Quantum bond vibrations in a C₁₇H₁₃⁻ skeleton with one five-membered ring, one six-membered ring and one eight-membered ring

In a Su–Schrieffer–Heeger model without Coulomb terms, 18 π electrons in all, each of spin ½, move on 17 carbon atoms, bonded along 1–2–3–4–5–6–7–8–1, 5–12–11–10–9–6, 11–13–14–15–16–17–13. The one-electron matrix h has −t on each of the 19 bonds, and each t is the coordinate of its own untruncated oscillator, with the potential (t − 1)²/κ and the quantum ω. In units of an unstrained bond's hopping, κ = 0.5 and ω = 0.2. Enclose the ground energy E, counted from the free oscillators' zero-point energy.

Bounds are rounded outwards (lower ones down, upper ones up), and both terms of a bond's energy are rounded so as to lower it. The tables' gaps come from the printed numbers.

At t = 1, det(x + h) = (x² + x − 1)(x¹⁵ − x¹⁴ − 17x¹³ + 16x¹² + 113x¹¹ − 99x¹⁰ − 375x⁹ + 302x⁸ + 654x⁷ − 476x⁶ − 569x⁵ + 365x⁴ + 199x³ − 108x² − 8x + 2). The occupied Hückel levels are −2.377, −2.105, −1.733, −1.516, −1.344, −0.960, −0.618, −0.539, −0.115, which before rounding give −22.615. A Lewis structure that doubles 1–8, 3–4, 5–12, 6–7, 9–10, 11–13, 14–15, 16–17, at t = 1.5, gives E ≤ −8·2.5 = −20.

At any geometry the electrons' energy is at least −tr|X| + μ, with X = h − μ, and tr|X| ≤ tr(A + XA⁻¹X)/2 for every matrix A > 0. That is quadratic in the t's, so H lies above a set of softened harmonic oscillators. For μ = 0 and a diagonal A, each atom adds −A/2. A bond gains −ct², with c the mean of 1/A on its two atoms, and its ground energy is −c/(1 − κc) + (ω/2)(√(1 − κc) − 1).
A = 2, as in McClelland's bound, gives E ≥ −17·1 − 19(0.6667 + 0.0134) = −29.9219. Better, take A = 1.9 on the 13 atoms with two bonds and 2.3 on the four atoms with three bonds:
nine bonds of type 2–2: c = 10/19, 1 − κc = 14/19, energy −0.7143 − 0.0142
eight bonds of type 2–3: c = 210/437, 1 − κc = 332/437, energy −0.6326 − 0.0129
two bonds of type 3–3: c = 10/23, 1 − κc = 18/23, energy −0.5556 − 0.0116
So E ≥ −(13·1.9 + 4·2.3)/2 − 9·0.7285 − 8·0.6455 − 2·0.5672 = −29.8049.

From above, relaxing the bonds to t = 1 + κp, with p the bond order, moves the levels to −3.05, −2.72, −2.29, −1.98, −1.71, −1.27, −0.83, −0.72, −0.32, at an elastic cost of 3.613. From the unrounded levels, that determinant gives E ≤ −26.189, and mixing in states with one phonon and one electron–hole pair gives E ≤ −26.279 (40 ms). The unrounded levels' HOMO–LUMO gap goes from 0.275 to 0.717. The tables give upper minus lower bound relative to the upper bound's gain over Hückel, here 3.664. The choice A = |X|, with μ at the Fermi level, makes the inequality exact at one geometry. At the relaxed one its diagonal is 1.67, 1.66, 1.70, 1.62, 2.01, 1.98, 1.63, 1.69, 1.73, 1.70, 2.02, 1.66, 1.98, 1.68, 1.72, 1.72, 1.68. The first two rows are worked above, and each later bound is a separate certificate with a full matrix A.
A | E ≥ | gap
a number | −29.9219 | 99%
by number of bonds | −29.8049 | 96%
|X| with every t ≈ 1.30 | no bound: the oscillators are unstable | undefined
|X| at the relaxed geometry | −26.668 | 11%
optimized (30 ms) | −26.647 | 10%

At the relaxed geometry the comparison potential touches the true one and is convex, so for classical nuclei that geometry is the global minimum (to 10⁻⁶ in energy). The optimized A leaves frequencies of 0.56 to 0.88 times ω. Against the determinant it loses 0.458, 4.2% of that in the potential's minimum and 95.8% in zero-point energy, while the phonon admixture gains 0.090. Uncertified:
bonds | Hückel p | relaxed t | mean t in the lower bound
1–2 | 0.79 | 1.42 | 1.38
1–8 | 0.45 | 1.19 | 1.23
2–3 | 0.45 | 1.19 | 1.22
3–4 | 0.82 | 1.43 | 1.40
4–5 | 0.37 | 1.16 | 1.19
5–6 | 0.54 | 1.28 | 1.26
5–12 | 0.68 | 1.34 | 1.33
6–7 | 0.39 | 1.17 | 1.20
6–9 | 0.64 | 1.33 | 1.31
7–8 | 0.81 | 1.43 | 1.39
9–10 | 0.64 | 1.33 | 1.33
10–11 | 0.63 | 1.32 | 1.30
11–12 | 0.56 | 1.29 | 1.29
11–13 | 0.41 | 1.18 | 1.19
13–14, 13–17 | 0.58 | 1.30 | 1.29
14–15, 16–17 | 0.67 | 1.34 | 1.33
15–16 | 0.62 | 1.31 | 1.30

one change | range of relaxed t | E ≥, relaxed A | E ≥, optimized A | E ≤ | gap
ω = 0.03 | as above | −26.262 | −26.262 | −26.204 | 1.6%
ω = 0.3 | as above | −26.907 | −26.862 | −26.317 | 15%
ω = 0.5 | as above | −27.385 | −27.269 | −26.386 | 23%
ω = 1 | as above | −28.580 | −28.197 | −26.521 | 43%
κ = 0.1 | 1.04 to 1.08 | −23.455 | −23.449 | −23.346 | 14%
κ = 0.2 | 1.07 to 1.17 | −24.274 | −24.262 | −24.078 | 13%
κ = 0.3 | 1.10 to 1.26 | −25.080 | −25.064 | −24.810 | 12%
κ = 1.2 | 1.33 to 2.09 | −32.141 | −32.108 | −31.462 | 7.3%
κ = 1.5 | 1.39 to 2.39 | −34.481 | −34.439 | −33.703 | 6.6%